A lower bound worked in full for HSeSeH, (4e, 4o)

The model geometry is C2, with these bond lengths in Å: Se1–Se2 2.33; Se1–H1, Se2–H2 1.48. Angle: H1–Se1–Se2 97°. Dihedral: H1–Se1–Se2–H2 −90°. H is the Coulomb Hamiltonian of 4 electrons in the 4 natural orbitals of a ¹A CASSCF/cc-pVDZ solution, with 33 inner orbitals (17 a, 16 b) kept full.

Orbitals (C2 labels; main atomic weights):
1 (b): σ(Se–H); Se 4p 56%, H 1s 43%
2 (a): σ(Se–H); Se 4p 55%, H 1s 43%
3 (a): σ*(Se–H); H 1s 48%, Se 4p 41%
4 (b): σ*(Se–H); H 1s 51%, Se 4p 42%

With E_pq = Σ_σ a†_pσ a_qσ, and leaving out the constant energy of the nuclei and inner orbitals, H = Σ h_pq E_pq + ½ Σ (pq|rs)(E_pq E_rs − δ_qr E_ps). The integrals below, rounded to whole millihartrees (mEh), define this finite model, whose lower bounds say nothing about the continuum. Those not related to them by permutation symmetry are zero.
h₁₁ = −1420, h₂₂ = −1421, h₃₃ = −857, h₄₄ = −864, h₁₄ = 49, h₂₃ = −54
(11|11) = 346, (22|22) = 347, (33|33) = 359, (44|44) = 362, (11|22) = 346, (11|33) = 343, (11|44) = 345, (22|33) = 344, (22|44) = 345, (33|44) = 359
(12|12) = 164, (13|13) = 69, (14|14) = 72, (23|23) = 73, (24|24) = 69, (34|34) = 179
(11|14) = −33, (11|23) = 35, (12|13) = 49, (12|24) = −49, (12|34) = −163, (13|24) = −69, (13|34) = −59, (14|22) = −34, (14|23) = −72, (14|33) = −44, (14|44) = −44, (22|23) = 35, (23|33) = 45, (23|44) = 46, (24|34) = 60

Enclose its lowest singlet energy E by a trial state and a certificate short enough to check.

Energy bounds are rounded outwards (lower ones down, upper ones up), and floors on eigenvalues and the certificate's constant are rounded down. Gaps come from the printed energies.

The determinant Φ with occupations |2200⟩ has E₀ = 2h₁₁ + 2h₂₂ + (11|11) + (22|22) + 4(11|22) − 2(12|12) = −3933. These orthogonal functions have its spin:
E₃₂E₄₁Φ, with squared norm 4 and coupling to Φ −2(13|24) + 4(14|23) = −150
E₄₂²Φ/2, with coupling to Φ (24|24) = 69, lies −2h₂₂ + 2h₄₄ − (22|22) + (44|44) − 4(11|22) + 4(11|44) + 2(12|12) − 2(14|14) = 1309 above it
E₃₁²Φ/2, with coupling to Φ (13|13) = 69
E₃₂²Φ/2, with coupling to Φ (23|23) = 73
E₄₁²Φ/2, with coupling to Φ (14|14) = 72
On Φ and these, H − E₀ has the lower triangle [0; −150, 5430; 69, 464, 1309; 69, 464, 0, 1313; 73, 38, 179, 164, 1318; 72, 38, 164, 179, 0, 1314]. The coefficients 1, 0.04, −0.05, −0.05, −0.04, −0.04 give E ≤ −3933 − 19.157/1.0146 ≤ −3951.88. Full CI, which is numerically exact, gives E ≤ −3967.367, so the correlation energy E₀ − E is 34.367 mEh.

On 4 electrons, H is a sum over pairs of K = (h + h′)/3 + v, where h and h′ act on the pair's two electrons and v is their repulsion. A singlet has on average 3 singlet and 3 triplet pairs. Each costs at least K's lowest eigenvalue for its spin (the D condition). The normalized pair 11 has 2×(−1420)/3 + 346 = −600.7, and 12 has (−1420 − 1421)/3 + 346 ± 164. Here are K's blocks, as rounded lower triangles, each with a floor on its eigenvalues that was proved by exact elimination.
Singlet 11, 14, 22, 23, 33, 44: [−600.7; −23.6, −344.3; 164.0, −69.3, −600.3; 69.3, −232.0, 24.0, −342.3; 69.0, −83.4, 73.0, 38.2, −212.3; 72.0, −39.1, 69.0, 84.9, 179.0, −214.0] ≥ −775.0
Singlet 12, 13, 24, 34: [−437.0; 66.0, −347.0; −66.7, −235.0, −347.7; −141.0, −86.7, 88.0, −35.7] ≥ −582.4
Triplet 12, 13, 24, 34: [−765.0; −32.0, −485.0; −31.3, −91.0, −485.7; 3.0, −31.3, −32.0, −393.7] ≥ −775.3
Triplet 14, 23: [−488.3; −94.0, −488.3] ≥ −582.4
So E ≥ −3×775.0 − 3×775.3 = −4650.9, a gap of 1989% of the correlation energy.

Holes give the Q condition. The full shell has the Fock elements F₁₁ = −1420 + 346 + 2×346 − 164 + 2×343 − 69 + 2×345 − 72 = 689, F₂₂ = −1421 + 347 + 2×346 − 164 + 2×344 − 73 + 2×345 − 69 = 690, F₃₃ = −857 + 359 + 2×343 − 69 + 2×344 − 73 + 2×359 − 179 = 1273, F₄₄ = −864 + 362 + 2×345 − 72 + 2×345 − 69 + 2×359 − 179 = 1276, F₁₄ = −76 and F₂₃ = 79, and the energy tr(h + F) = −634. Its 4 holes have −F for h and the same repulsion, and form 3 singlet and 3 triplet pairs.
Singlet 11, 14, 22, 23, 33, 44: [−113.3; −10.8, −238.0; 164.0, −69.3, −113.0; 69.3, −232.0, 12.3, −237.3; 69.0, −83.4, 73.0, 26.4, −489.7; 72.0, −26.4, 69.0, 84.9, 179.0, −488.7] ≥ −684.2
Singlet 12, 13, 24, 34: [50.3; 57.7, −242.0; −57.7, −235.0, −241.3; −141.0, −77.7, 79.7, −311.7] ≥ −476.7
Triplet 12, 13, 24, 34: [−277.7; −40.3, −380.0; −40.3, −91.0, −379.3; 3.0, −40.3, −40.3, −669.7] ≥ −685.3
Triplet 14, 23: [−382.0; −94.0, −383.3] ≥ −476.7
So E ≥ −634 − 3×684.2 − 3×685.3 = −4742.5, a gap of 2255%.

Subtracting squares first does better. Let γ_pq = ⟨E_pq⟩ and Γ_pq,rs = Σ_στ ⟨a†_pσ a†_qτ a_sτ a_rσ⟩ = Γ_qp,sr = Γ_rs,pq in a real state, so that ⟨H⟩ = Σ h_pq γ_pq + ½ Σ (pr|qs) Γ_pq,rs. ‖B‖² is ⟨B†B⟩ summed over any spin components, P†_pq = a†_p↑a†_q↓ + a†_q↑a†_p↓ (one term if p = q), and σ_pq = a†_p σ a_q with Pauli's matrices.
s₁ = ‖P†₁₂ + 0.67P†₁₃ − 0.67P†₂₄ − 0.13P†₃₄‖² = 3.8294 − 1.4489γ₁₁ − 1.4489γ₂₂ − 0.4658γ₃₃ − 0.4658γ₄₄ + 1.5142γ₁₄ − 1.5142γ₂₃ + Γ₁₂,₁₂ + Γ₁₂,₂₁ + 0.4489Γ₁₃,₁₃ + 0.4489Γ₁₃,₃₁ + 0.4489Γ₂₄,₂₄ + 0.4489Γ₂₄,₄₂ + 0.0169Γ₃₄,₃₄ + 0.0169Γ₃₄,₄₃ + 1.34Γ₁₂,₁₃ − 1.34Γ₁₂,₂₄ + 1.34Γ₁₂,₃₁ − 0.26Γ₁₂,₃₄ − 1.34Γ₁₂,₄₂ − 0.26Γ₁₂,₄₃ − 0.8978Γ₁₃,₂₄ − 0.1742Γ₁₃,₃₄ − 0.8978Γ₁₃,₄₂ − 0.1742Γ₁₃,₄₃ + 0.1742Γ₂₄,₃₄ + 0.1742Γ₂₄,₄₃
s₂ = ‖P†₂₂ + 0.99P†₁₁ + 0.12P†₃₃ + 0.12P†₄₄‖² = 2.0089 − 0.9801γ₁₁ − γ₂₂ − 0.0144γ₃₃ − 0.0144γ₄₄ + 0.49005Γ₁₁,₁₁ + 0.5Γ₂₂,₂₂ + 0.0072Γ₃₃,₃₃ + 0.0072Γ₄₄,₄₄ + 0.99Γ₁₁,₂₂ + 0.1188Γ₁₁,₃₃ + 0.1188Γ₁₁,₄₄ + 0.12Γ₂₂,₃₃ + 0.12Γ₂₂,₄₄ + 0.0144Γ₃₃,₄₄
s₃ = ‖P†₁₂ − 0.76P†₁₃ + 0.75P†₂₄ − 0.12P†₃₄‖² = 4.309 − 1.5776γ₁₁ − 1.5625γ₂₂ − 0.592γ₃₃ − 0.5769γ₄₄ − 1.6824γ₁₄ + 1.7γ₂₃ + Γ₁₂,₁₂ + Γ₁₂,₂₁ + 0.5776Γ₁₃,₁₃ + 0.5776Γ₁₃,₃₁ + 0.5625Γ₂₄,₂₄ + 0.5625Γ₂₄,₄₂ + 0.0144Γ₃₄,₃₄ + 0.0144Γ₃₄,₄₃ − 1.52Γ₁₂,₁₃ + 1.5Γ₁₂,₂₄ − 1.52Γ₁₂,₃₁ − 0.24Γ₁₂,₃₄ + 1.5Γ₁₂,₄₂ − 0.24Γ₁₂,₄₃ − 1.14Γ₁₃,₂₄ + 0.1824Γ₁₃,₃₄ − 1.14Γ₁₃,₄₂ + 0.1824Γ₁₃,₄₃ − 0.18Γ₂₄,₃₄ − 0.18Γ₂₄,₄₃
s₄ = ‖P†₁₄ − 0.99P†₂₃ − 0.54P†₂₂ − 0.05P†₃₃‖² = 4.2543 − γ₁₁ − 1.2717γ₂₂ − 0.9826γ₃₃ − γ₄₄ − 1.1682γ₂₃ + Γ₁₄,₁₄ + Γ₁₄,₄₁ + 0.1458Γ₂₂,₂₂ + 0.9801Γ₂₃,₂₃ + 0.9801Γ₂₃,₃₂ + 0.00125Γ₃₃,₃₃ − 1.08Γ₁₄,₂₂ − 1.98Γ₁₄,₂₃ − 1.98Γ₁₄,₃₂ − 0.1Γ₁₄,₃₃ + 1.0692Γ₂₂,₂₃ + 0.027Γ₂₂,₃₃ + 0.099Γ₂₃,₃₃
s₅ = ‖P†₂₃ − 0.98P†₁₄ + 0.54P†₁₁ + 0.05P†₄₄‖² = 4.2149 − 1.252γ₁₁ − γ₂₂ − γ₃₃ − 0.9629γ₄₄ + 1.1564γ₁₄ + 0.1458Γ₁₁,₁₁ + 0.9604Γ₁₄,₁₄ + 0.9604Γ₁₄,₄₁ + Γ₂₃,₂₃ + Γ₂₃,₃₂ + 0.00125Γ₄₄,₄₄ − 1.0584Γ₁₁,₁₄ + 1.08Γ₁₁,₂₃ + 0.027Γ₁₁,₄₄ − 1.96Γ₁₄,₂₃ − 1.96Γ₁₄,₃₂ − 0.098Γ₁₄,₄₄ + 0.1Γ₂₃,₄₄
s₆ = ‖σ₂₄ − σ₁₃ + 0.12σ₃₁ − 0.12σ₄₂‖² = 0.0432γ₁₁ + 0.0432γ₂₂ + 3γ₃₃ + 3γ₄₄ − 2.0288Γ₁₃,₁₃ − 1.0144Γ₁₃,₃₁ − 2.0288Γ₂₄,₂₄ − 1.0144Γ₂₄,₄₂ + 0.72Γ₁₁,₃₃ − 0.48Γ₁₂,₃₄ − 0.96Γ₁₂,₄₃ + 4.0576Γ₁₄,₂₃ + 2.0288Γ₁₄,₃₂ + 0.72Γ₂₂,₄₄
s₇ = ‖σ₂₃ − 0.99σ₁₄ + 0.13σ₄₁ − 0.13σ₃₂‖² = 0.0507γ₁₁ + 0.0507γ₂₂ + 3γ₃₃ + 2.9403γ₄₄ − 1.994Γ₁₄,₁₄ − 0.997Γ₁₄,₄₁ − 2.0338Γ₂₃,₂₃ − 1.0169Γ₂₃,₃₂ + 0.7722Γ₁₁,₄₄ − 1.0348Γ₁₂,₃₄ − 0.5174Γ₁₂,₄₃ + 4.0276Γ₁₃,₂₄ + 2.0138Γ₁₃,₄₂ + 0.78Γ₂₂,₃₃
s₈ = ‖E₂₃ − 0.98E₁₄ + 0.14E₃₂ − 0.14E₄₁‖² = 0.0196γ₁₁ + 0.0196γ₂₂ + γ₃₃ + 0.9604γ₄₄ + 0.98Γ₁₄,₄₁ + 1.0196Γ₂₃,₃₂ + 0.2744Γ₁₁,₄₄ − 0.5544Γ₁₂,₄₃ − 1.9992Γ₁₃,₄₂ + 0.28Γ₂₂,₃₃
s₉ = ‖P†₂₄ + 0.99P†₁₃‖² = 3.9602 − 0.9801γ₁₁ − γ₂₂ − 0.9801γ₃₃ − γ₄₄ + 0.9801Γ₁₃,₁₃ + 0.9801Γ₁₃,₃₁ + Γ₂₄,₂₄ + Γ₂₄,₄₂ + 1.98Γ₁₃,₂₄ + 1.98Γ₁₃,₄₂

In ⟨H⟩ − 121.8s₁ − 163s₂ − 51s₃ − 77s₄ − 78s₅ − 36s₆ − 30.5s₇ − 8s₈ − 11.4s₉, these coefficients change:
constant: −3.8294×121.8 − 2.0089×163 − 4.309×51 − 4.2543×77 − 4.2149×78 − 3.9602×11.4 ≥ −1715.13
γ₁₁: −1420 + 1.4489×121.8 + 0.9801×163 + 1.5776×51 + 77 + 1.252×78 − 0.0432×36 − 0.0507×30.5 − 0.0196×8 + 0.9801×11.4 ≈ −820.74
γ₂₂: −1421 + 1.4489×121.8 + 163 + 1.5625×51 + 1.2717×77 + 78 − 0.0432×36 − 0.0507×30.5 − 0.0196×8 + 11.4 ≈ −817.77
γ₃₃: −857 + 0.4658×121.8 + 0.0144×163 + 0.592×51 + 0.9826×77 + 78 − 3×36 − 3×30.5 − 8 + 0.9801×11.4 ≈ −810.39
γ₄₄: −864 + 0.4658×121.8 + 0.0144×163 + 0.5769×51 + 77 + 0.9629×78 − 3×36 − 2.9403×30.5 − 0.9604×8 + 11.4 ≈ −817.35
γ₁₄: 98 − 1.5142×121.8 + 1.6824×51 − 1.1564×78 ≈ −90.83
γ₂₃: −108 + 1.5142×121.8 − 1.7×51 + 1.1682×77 ≈ 79.68
Γ₁₁,₁₁: 173 − 0.49005×163 − 0.1458×78 ≈ 81.75
Γ₁₂,₁₂: 346 − 121.8 − 51 = 173.2
Γ₁₂,₂₁: 164 − 121.8 − 51 = −8.8
Γ₁₃,₁₃: 343 − 0.4489×121.8 − 0.5776×51 + 2.0288×36 − 0.9801×11.4 ≈ 320.73
Γ₁₃,₃₁: 69 − 0.4489×121.8 − 0.5776×51 + 1.0144×36 − 0.9801×11.4 ≈ 10.21
Γ₁₄,₁₄: 345 − 77 − 0.9604×78 + 1.994×30.5 ≈ 253.91
Γ₁₄,₄₁: 72 − 77 − 0.9604×78 + 0.997×30.5 − 0.98×8 ≈ −57.34
Γ₂₂,₂₂: 173.5 − 0.5×163 − 0.1458×77 ≈ 80.77
Γ₂₃,₂₃: 344 − 0.9801×77 − 78 + 2.0338×30.5 ≈ 252.56
Γ₂₃,₃₂: 73 − 0.9801×77 − 78 + 1.0169×30.5 − 1.0196×8 ≈ −57.61
Γ₂₄,₂₄: 345 − 0.4489×121.8 − 0.5625×51 + 2.0288×36 − 11.4 ≈ 323.27
Γ₂₄,₄₂: 69 − 0.4489×121.8 − 0.5625×51 + 1.0144×36 − 11.4 ≈ 10.75
Γ₃₃,₃₃: 179.5 − 0.0072×163 − 0.00125×77 ≈ 178.23
Γ₃₄,₃₄: 359 − 0.0169×121.8 − 0.0144×51 ≈ 356.21
Γ₃₄,₄₃: 179 − 0.0169×121.8 − 0.0144×51 ≈ 176.21
Γ₄₄,₄₄: 181 − 0.0072×163 − 0.00125×78 ≈ 179.73
Γ₁₁,₁₄: −66 + 1.0584×78 ≈ 16.56
Γ₁₁,₂₂: 164 − 0.99×163 = 2.63
Γ₁₁,₂₃: 98 − 1.08×78 = 13.76
Γ₁₁,₃₃: 69 − 0.1188×163 − 0.72×36 ≈ 23.72
Γ₁₁,₄₄: 72 − 0.1188×163 − 0.027×78 − 0.7722×30.5 − 0.2744×8 ≈ 24.78
Γ₁₂,₁₃: 70 − 1.34×121.8 + 1.52×51 ≈ −15.69
Γ₁₂,₂₄: −98 + 1.34×121.8 − 1.5×51 ≈ −11.29
Γ₁₂,₃₁: 98 − 1.34×121.8 + 1.52×51 ≈ 12.31
Γ₁₂,₃₄: −138 + 0.26×121.8 + 0.24×51 + 0.48×36 + 1.0348×30.5 ≈ −45.25
Γ₁₂,₄₂: −68 + 1.34×121.8 − 1.5×51 ≈ 18.71
Γ₁₂,₄₃: −144 + 0.26×121.8 + 0.24×51 + 0.96×36 + 0.5174×30.5 + 0.5544×8 ≈ −45.32
Γ₁₃,₂₄: −326 + 0.8978×121.8 + 1.14×51 − 4.0276×30.5 − 1.98×11.4 ≈ −303.92
Γ₁₃,₃₄: −118 + 0.1742×121.8 − 0.1824×51 ≈ −106.08
Γ₁₃,₄₂: −144 + 0.8978×121.8 + 1.14×51 − 2.0138×30.5 + 1.9992×8 − 1.98×11.4 ≈ −44.51
Γ₁₃,₄₃: −88 + 0.1742×121.8 − 0.1824×51 ≈ −76.08
Γ₁₄,₂₂: −98 + 1.08×77 = −14.84
Γ₁₄,₂₃: −326 + 1.98×77 + 1.96×78 − 4.0576×36 ≈ −166.73
Γ₁₄,₃₂: −138 + 1.98×77 + 1.96×78 − 2.0288×36 ≈ 94.3
Γ₁₄,₃₃: −118 + 0.1×77 = −110.3
Γ₁₄,₄₄: −88 + 0.098×78 ≈ −80.36
Γ₂₂,₂₃: 70 − 1.0692×77 ≈ −12.33
Γ₂₂,₃₃: 73 − 0.12×163 − 0.027×77 − 0.78×30.5 − 0.28×8 ≈ 25.33
Γ₂₂,₄₄: 69 − 0.12×163 − 0.72×36 = 23.52
Γ₂₃,₃₃: 90 − 0.099×77 ≈ 82.38
Γ₂₃,₄₄: 120 − 0.1×78 = 112.2
Γ₂₄,₃₄: 92 − 0.1742×121.8 + 0.18×51 ≈ 79.96
Γ₂₄,₄₃: 120 − 0.1742×121.8 + 0.18×51 ≈ 107.96
Γ₃₃,₄₄: 179 − 0.0144×163 ≈ 176.65
Sharing each, unrounded, among its equal moments gives new integrals, and a new K.
Singlet 11, 14, 22, 23, 33, 44: [−383.66; −9.70, −349.47; 2.63, −10.49, −383.64; 9.73, −36.22, 10.06, −347.77; 23.72, −77.99, 25.33, 77.03, −183.80; 24.78, −78.23, 23.52, 79.34, 176.65, −185.44] ≥ −387.29
Singlet 12, 13, 24, 34: [−381.77; 11.59, −212.77; −11.43, −174.21, −211.01; −45.28, −106.22, 107.24, −10.17] ≥ −387.26
Triplet 12, 13, 24, 34: [−364.17; −0.72, −233.19; 0.14, −129.71, −232.52; 0.03, 0.14, −0.72, −362.58] ≥ −364.28
Triplet 14, 23: [−234.78; −130.52, −232.55] ≥ −364.19
So E ≥ −1715.13 − 3×387.29 − 3×364.28 = −3969.84, a gap of 7.2%, and with the short trial state −3969.84 ≤ E ≤ −3951.88.

What each square buys, with the weights optimized afresh each time:
square | E ≥ with those up to it | E ≥ with all but it
s₁ | −4333 | −4293
s₂ | −4060.2 | −4283
s₃ | −4022.6 | −4041.6
s₄ | −4014.4 | −4009.7
s₅ | −3985.9 | −4007.8
s₆ | −3981.0 | −3982.1
s₇ | −3970.9 | −3980.6
s₈ | −3968.6 | −3970.8
s₉ | −3968.5 | −3968.6

A semidefinite program over all squares of aa, a†a† and a†a (DQG) certifies −3967.371 (a gap of 0.012%, in 0.02 s). Adding T1 and T2′, the sums of two squares of cubic operators whose three-electron terms cancel, gives −3967.368 (exact but for rounding).